Positive kernels for the spin-3/2 chain with Heisenberg couplings (1/r)(1/2)^(r − 1)

Each site n ∈ ℤ has a spin Sₙ of length 3/2 (ħ = 1), and

H = Σₙ Σᵣ J(r) Sₙ·Sₙ₊ᵣ,

with J(r) = (1/r)(1/2)^(r − 1) for every r ≥ 1. Bound the ground-state energy per site, e, with no cut-off on the range.

Bounds are rounded outwards (lower ones down, upper ones up), and each term of a lower bound, such as the self-energy, is rounded down. Gaps and percentages come from the printed numbers.

For a block of ℓ adjacent spins with total spin T, let Q(ℓ) = T² ≥ 0. Summed over positions, it holds each pair at distance r < ℓ with weight 2(ℓ − r), and each Sₙ² with weight ℓ. Since J = 1, 1/4, 1/12, 1/32, 1/80, 1/192, … is convex, the numbers a(ℓ) = [J(ℓ − 1) − 2J(ℓ) + J(ℓ + 1)]/2 are positive: a(4) = 1/60, a(5) = 11/1920, a(6) ≈ 0.00216, a(7) ≈ 0.000860, …. Per site, the sum of a(ℓ)Q(ℓ) over ℓ ≥ 4 is ½G(0) Sₙ² + Σᵣ G(r) Sₙ·Sₙ₊ᵣ, where G equals J for r ≥ 3 and continues inwards along a straight line, G(2) = 13/96, G(1) = 3/16 and G(0) = 23/96. G is called a positive kernel because this operator is nonnegative. Odd blocks have half-integer spin and Q ≥ 3/4, so it is even at least (3/4)[a(5) + a(7) + …] ≥ 0.0050.

Taking that operator out of H leaves J − G = 13/16 at r = 1 and 11/96 at r = 2, and the self-energy −(23/192) Sₙ² = −115/256. Apart from that constant, this is the sum of the translates of

K = (13/32) (S₁·S₂ + S₂·S₃) + (11/96) S₁·S₃,

and so at least K's lowest level per site. The sectors of K begin at −245/128 ≈ −1.914 for total spin ½ (2 multiplets), −279/128 ≈ −2.1797 for 3/2 (4), −149/128 ≈ −1.164 for 5/2 (3), 33/128 ≈ 0.258 for 7/2 (2) and 267/128 ≈ 2.086 for 9/2 (1). So e ≥ −2.1797 − 0.4493 + 0.005 = −2.624.

A matrix-product state of bond dimension 24, with blocks of over 49 spins bounded piecewise by Cauchy–Schwarz, gives e ≤ −2.472. It has ⟨Q(4)⟩ = 2.32, ⟨Q(5)⟩ = 3.31, ⟨Q(6)⟩ = 2.54, ⟨Q(7)⟩ = 3.27 and ⟨Q(12)⟩ = 2.84. Its Σ a(ℓ)[⟨Q(ℓ)⟩ − min Q(ℓ)] over 4 ≤ ℓ ≤ 49 is 0.063, which is 41% of the gap from −2.472 down to −2.624.

Using only blocks with ℓ ≥ 6 gives G(0), …, G(4) ≈ 0.04896, 0.0417, 0.0344, 0.0271, 0.01979, so J − G ≈ 0.9583, 0.2156, 0.0562, 0.0115. Sharing each remaining term unevenly among its copies on five spins gives

K = 0.2 S₁·S₂ + 0.27915 S₂·S₃ + 0.27915 S₃·S₄ + 0.2 S₄·S₅ + 0.1 S₁·S₃ + 0.0156 S₂·S₄ + 0.1 S₃·S₅ + 0.0281 S₁·S₄ + 0.0281 S₂·S₅ + 0.0115 S₁·S₅.

The lowest sectors of K begin at −2.369 for total spin ½, −2.43603 for 3/2, −2.097 for 5/2 and −1.636 for 7/2. So e ≥ −2.4361 − 0.0918 (self-energy) + 0.0007 (odd blocks) − 0.0006 (rounding of the couplings) = −2.5278.

Below, couplings that fit in a cluster are bounded by minimizing over density matrices with equal left and right marginals. The longer ones are each set to their least value, −3.75 J(r), or absorbed in a kernel that equals J at those distances. It is the straight line, or an optimized one that may hold any squares of weighted sums of 25 adjacent spins and reweight the odd blocks. A gap is the distance to −2.472 as a fraction of |e| ≈ 2.472.

spins | ΣJ beyond the cluster | bond by bond | gap | straight line | gap | optimized | gap | its time
3 | 0.14 | −2.949 | 19% | −2.624 | 6.1% | −2.601 | 5.2% | 0.2 s
4 | 0.053 | −2.887 | 17% | −2.624 | 6.1% | −2.601 | 5.2% | 0.3 s
5 | 0.022 | −2.583 | 4.5% | −2.527 | 2.2% | −2.523 | 2.1% | 0.5 s
6 | 0.0092 | −2.572 | 4.0% | −2.527 | 2.2% | −2.523 | 2.1% | 6 s

Altogether −2.523 ≤ e ≤ −2.472. The lower bound comes from the table's optimized entry for five spins, by a separate certificate that is not printed. On six spins the optimized kernel leaves a gap of 0.051, 2.0 times smaller than the 0.100 from bounding far bonds one by one. The kernels there, and the uncertified means of Sₙ·Sₙ₊ᵣ, are:

r | J | straight-line G | optimized G | mean with the optimized G | in the trial state
0 | – | 0.0231 | 0.0408 | – | –
1 | 1.0 | 0.0201 | 0.0383 | −2.890 | −2.815
2 | 0.25 | 0.0171 | 0.0324 | 1.918 | 1.712
3 | 0.083 | 0.0141 | 0.0252 | −1.807 | −1.318
4 | 0.031 | 0.0112 | 0.0177 | 1.918 | 1.041
5 | 0.013 | 0.0082 | 0.0106 | −2.890 | −0.881